Checking a proposed bound for the Majorana–Hubbard model on a graph of six sites and ten bonds

The γᵢ are Hermitian, with γᵢγⱼ + γⱼγᵢ = 2δᵢⱼ, and act on 8 states, of both fermion parities. A string is a Hermitian product such as iγ₁γ₂, and squares to 1. A bound on the lowest eigenvalue E₀ is claimed by adding the numbered lines. Is the proof sound, and is the claim true?
  (a) H = −iγ₁γ₂ − iγ₁γ₃ + 2iγ₂γ₃ − iγ₂γ₄ − iγ₂γ₅ − iγ₃γ₄ − iγ₃γ₅ + 2iγ₄γ₅ − iγ₄γ₆ − iγ₅γ₆ + 2γ₁γ₃γ₄γ₆ + γ₂γ₃γ₅γ₆ + γ₃γ₄γ₅γ₆
    (1) 2iγ₂γ₃ − iγ₅γ₆ + γ₂γ₃γ₅γ₆ ≥ −2, as the strings commute, and their product keeps the three terms from all being negative
    (2) −iγ₃γ₅ − iγ₄γ₆ + γ₃γ₄γ₅γ₆ ≥ −1, as one term is frustrated
    (3) −iγ₂γ₅ ≥ −1
    (4) −iγ₁γ₃ − iγ₃γ₄ ≥ −√2, as these anticommute
    (5) −iγ₁γ₂ − iγ₂γ₄ + 2iγ₄γ₅ + 2γ₁γ₃γ₄γ₆ ≥ −√10, as these anticommute
    Claim: E₀ ≥ −4 − √2 − √10
  (b) H = −2iγ₁γ₂ − 2iγ₁γ₃ + 3iγ₂γ₃ + iγ₂γ₄ + iγ₂γ₅ + iγ₃γ₄ + iγ₃γ₅ + 3iγ₄γ₅ − 2iγ₄γ₆ − 2iγ₅γ₆ + 2γ₁γ₂γ₃γ₅ + 2γ₂γ₃γ₄γ₅ + 3γ₂γ₃γ₅γ₆
    (1) iγ₂γ₄ + iγ₃γ₅ + 2γ₂γ₃γ₄γ₅ ≥ −2, as one term is frustrated
    (2) 3iγ₂γ₃ − 2iγ₅γ₆ + 3γ₂γ₃γ₅γ₆ ≥ −4, as one term is frustrated
    (3) −2iγ₁γ₂ − 2iγ₁γ₃ ≥ −2√2, as these anticommute
    (4) iγ₃γ₄ + 2γ₁γ₂γ₃γ₅ + 3iγ₄γ₅ − 2iγ₄γ₆ ≥ −3√2, as these anticommute
    (5) iγ₂γ₅ ≥ −1
    Claim: E₀ ≥ −7 − 5√2

Proved bounds are rounded outwards (lower ones down, upper ones up). Percentages come from the rounded numbers as printed.

(a) Line by line:
(1) (iγ₂γ₃)(−iγ₅γ₆) = γ₂γ₃γ₅γ₆, so when the first two terms are negative the third is positive. The cheapest term to give up leaves −2.
(2) (−iγ₃γ₅)(−iγ₄γ₆) = γ₃γ₄γ₅γ₆, so when the first two terms are negative the third is positive. The cheapest term to give up leaves −1.
(3) (−iγ₂γ₅)² = 1, so the minimum is −1.
(4) (−iγ₁γ₃ − iγ₃γ₄)² = 2, so the minimum is −√2.
(5) iγ₁γ₂ and iγ₄γ₅ commute, and leave the cross term 2(−iγ₁γ₂)(2iγ₄γ₅) = 4γ₁γ₂γ₄γ₅. The square is 10 + 4γ₁γ₂γ₄γ₅, so the minimum is −√14, not −√10.
The left sides add up to H. With line (5) corrected, the argument proves only E₀ ≥ −2 − 1 − 1 − √2 − √14 = −4 − √2 − √14 ≥ −9.1559, against the claimed −4 − √2 − √10 ≈ −8.5765.

For an upper bound, start from the state with iγ₁γ₄ = iγ₂γ₅ = 1, iγ₃γ₆ = −1. With c = cos θ and s = sin θ, U = exp(iθG/2) has U†PU = cP + i·sPG if P anticommutes with G. Apply U in turn for
  G = iγ₂γ₄, c₁ = 21/29, s₁ = −20/29
  G = γ₂γ₄γ₅γ₆, c₂ = 21/29, s₂ = 20/29
  G = γ₂γ₃γ₄γ₅, c₃ = 4/5, s₃ = 3/5
Only products of the fixed strings have nonzero means in the starting state, so ⟨iγ₁γ₂⟩ = −s₁c₂c₃ = 336/841, ⟨iγ₁γ₃⟩ = c₂s₃ = 63/145, ⟨iγ₂γ₃⟩ = s₁s₂ = −400/841, ⟨iγ₂γ₄⟩ = ⟨iγ₃γ₅⟩ = ⟨iγ₅γ₆⟩ = 0, ⟨iγ₂γ₅⟩ = c₁ = 21/29, ⟨iγ₃γ₄⟩ = c₁s₂ = 420/841, ⟨iγ₄γ₅⟩ = s₁ = −20/29, ⟨iγ₄γ₆⟩ = c₁c₂s₃ = 1323/4205, ⟨γ₁γ₃γ₄γ₆⟩ = −c₁ = −21/29, ⟨γ₂γ₃γ₅γ₆⟩ = −c₁c₂c₃ = −1764/4205, ⟨γ₃γ₄γ₅γ₆⟩ = s₁c₂c₃ = −336/841. This gives ⟨H⟩ = −336/841 − 63/145 + 2·(−400/841) − 21/29 − 420/841 + 2·(−20/29) − 1323/4205 + 2·(−21/29) − 1764/4205 − 336/841 ≤ −6.9700. That does not contradict the claim.

On any set of mutually anticommuting strings P, Σ⟨P⟩² ≤ 1, because the operator Σ⟨P⟩P has the mean Σ⟨P⟩² and squares to that same number. These inequalities can be added with weights. The weighted sets
  3 × {iγ₁γ₂, iγ₁γ₃, iγ₂γ₃}
  3 × {iγ₁γ₂, iγ₂γ₃, iγ₂γ₄, iγ₂γ₅}
  2 × {iγ₁γ₃, iγ₂γ₃, iγ₃γ₄, iγ₃γ₅}
  2 × {iγ₂γ₅, iγ₃γ₅, iγ₄γ₅, iγ₅γ₆}
  5 × {iγ₃γ₅, iγ₄γ₅, iγ₅γ₆, γ₁γ₃γ₄γ₆}
  6 × {iγ₂γ₄, iγ₃γ₄, iγ₄γ₅, iγ₄γ₆, γ₂γ₃γ₅γ₆}
  6 × {iγ₂γ₃, iγ₂γ₄, γ₁γ₃γ₄γ₆, γ₃γ₄γ₅γ₆}
add up to 6⟨iγ₁γ₂⟩² + 5⟨iγ₁γ₃⟩² + 14⟨iγ₂γ₃⟩² + 15⟨iγ₂γ₄⟩² + 5⟨iγ₂γ₅⟩² + 8⟨iγ₃γ₄⟩² + 9⟨iγ₃γ₅⟩² + 13⟨iγ₄γ₅⟩² + 6⟨iγ₄γ₆⟩² + 7⟨iγ₅γ₆⟩² + 11⟨γ₁γ₃γ₄γ₆⟩² + 6⟨γ₂γ₃γ₅γ₆⟩² + 6⟨γ₃γ₄γ₅γ₆⟩² ≤ 27. By Cauchy–Schwarz, with each squared coupling divided by its coefficient in that sum,
  ⟨H⟩² ≤ 27·(1/6 + 1/5 + 4/14 + 1/15 + 1/5 + 1/8 + 1/9 + 4/13 + 1/6 + 1/7 + 4/11 + 1/6 + 1/6) = 2669559/40040,
so E₀ ≥ −8.1654. The claim is true, though its proof was not sound.

Hence −8.1654 ≤ E₀ ≤ −6.9700, a gap of 17% of the trial energy's depth below the spectrum's mean (at 0). Numerically (uncertified) E₀ ≈ −7.0581, so the lower bound has 93% of the slack.

(b) Line by line:
(1) (iγ₂γ₄)(iγ₃γ₅) = γ₂γ₃γ₄γ₅, so when the first two terms are negative the third is positive. The cheapest term to give up leaves −2.
(2) (iγ₂γ₃)(−iγ₅γ₆) = γ₂γ₃γ₅γ₆, so when the first two terms are negative the third is positive. The cheapest term to give up leaves −4.
(3) (−2iγ₁γ₂ − 2iγ₁γ₃)² = 8, so the minimum is −2√2.
(4) γ₁γ₂γ₃γ₅ and iγ₄γ₆ commute, and leave the cross term 2(2γ₁γ₂γ₃γ₅)(−2iγ₄γ₆) = 8iγ₁γ₂γ₃γ₄γ₅γ₆. The square is 18 + 8iγ₁γ₂γ₃γ₄γ₅γ₆, so the minimum is −√26, not −3√2.
(5) (iγ₂γ₅)² = 1, so the minimum is −1.
The left sides add up to H. With line (4) corrected, the argument proves only E₀ ≥ −2 − 4 − 2√2 − √26 − 1 = −7 − 2√2 − √26 ≥ −14.9275, against the claimed −7 − 5√2 ≈ −14.0711.

For an upper bound, start from the uniform mixture with iγ₂γ₃ = iγ₄γ₅ = −1. Apply U in turn for
  G = iγ₁γ₂, c₁ = 12/13, s₁ = 5/13
  G = iγ₂γ₄, c₂ = 12/13, s₂ = −5/13
  G = iγ₅γ₆, c₃ = 12/13, s₃ = −5/13
  G = iγ₁γ₃, c₄ = 12/13, s₄ = −5/13
Then ⟨iγ₁γ₂⟩ = −c₁c₂s₄ = 720/2197, ⟨iγ₁γ₃⟩ = s₁ = 5/13, ⟨iγ₂γ₃⟩ = −c₁c₂c₄ = −1728/2197, ⟨iγ₂γ₄⟩ = ⟨iγ₃γ₅⟩ = ⟨iγ₅γ₆⟩ = ⟨γ₂γ₃γ₅γ₆⟩ = 0, ⟨iγ₂γ₅⟩ = s₂c₃ = −60/169, ⟨iγ₃γ₄⟩ = c₁s₂c₄ = −720/2197, ⟨iγ₄γ₅⟩ = −c₂c₃ = −144/169, ⟨iγ₄γ₆⟩ = −c₂s₃ = 60/169, ⟨γ₁γ₂γ₃γ₅⟩ = s₁s₂c₃ = −300/2197, ⟨γ₂γ₃γ₄γ₅⟩ = −c₁c₃c₄ = −1728/2197. This gives ⟨H⟩ = −2·(720/2197) − 2·(5/13) + 3·(−1728/2197) − 60/169 − 720/2197 + 3·(−144/169) − 2·(60/169) + 2·(−300/2197) + 2·(−1728/2197) ≤ −9.5794. That does not contradict the claim.

The weighted sets
  2 × {iγ₁γ₂, iγ₂γ₃, iγ₂γ₄, iγ₂γ₅}
  2 × {iγ₁γ₃, iγ₂γ₃, iγ₃γ₄, iγ₃γ₅}
  2 × {iγ₄γ₅, iγ₄γ₆, iγ₅γ₆}
  1 × {iγ₄γ₆, iγ₅γ₆, γ₂γ₃γ₄γ₅}
  2 × {iγ₁γ₂, iγ₁γ₃, γ₂γ₃γ₄γ₅, γ₂γ₃γ₅γ₆}
  3 × {iγ₂γ₄, iγ₃γ₄, iγ₄γ₅, γ₁γ₂γ₃γ₅, γ₂γ₃γ₅γ₆}
add up to 4⟨iγ₁γ₂⟩² + 4⟨iγ₁γ₃⟩² + 4⟨iγ₂γ₃⟩² + 5⟨iγ₂γ₄⟩² + 2⟨iγ₂γ₅⟩² + 5⟨iγ₃γ₄⟩² + 2⟨iγ₃γ₅⟩² + 5⟨iγ₄γ₅⟩² + 3⟨iγ₄γ₆⟩² + 3⟨iγ₅γ₆⟩² + 3⟨γ₁γ₂γ₃γ₅⟩² + 3⟨γ₂γ₃γ₄γ₅⟩² + 5⟨γ₂γ₃γ₅γ₆⟩² ≤ 12. By Cauchy–Schwarz,
  ⟨H⟩² ≤ 12·(4/4 + 4/4 + 9/4 + 1/5 + 1/2 + 1/5 + 1/2 + 9/5 + 4/3 + 4/3 + 4/3 + 4/3 + 9/5) = 175,
so E₀ ≥ −5√7 ≥ −13.2288. The claim is true, though its proof was not sound.

Hence −13.2288 ≤ E₀ ≤ −9.5794, a gap of 38% of the trial energy's depth below the spectrum's mean (at 0). Numerically E₀ ≈ −10.9668, so the lower bound has 62% of the slack.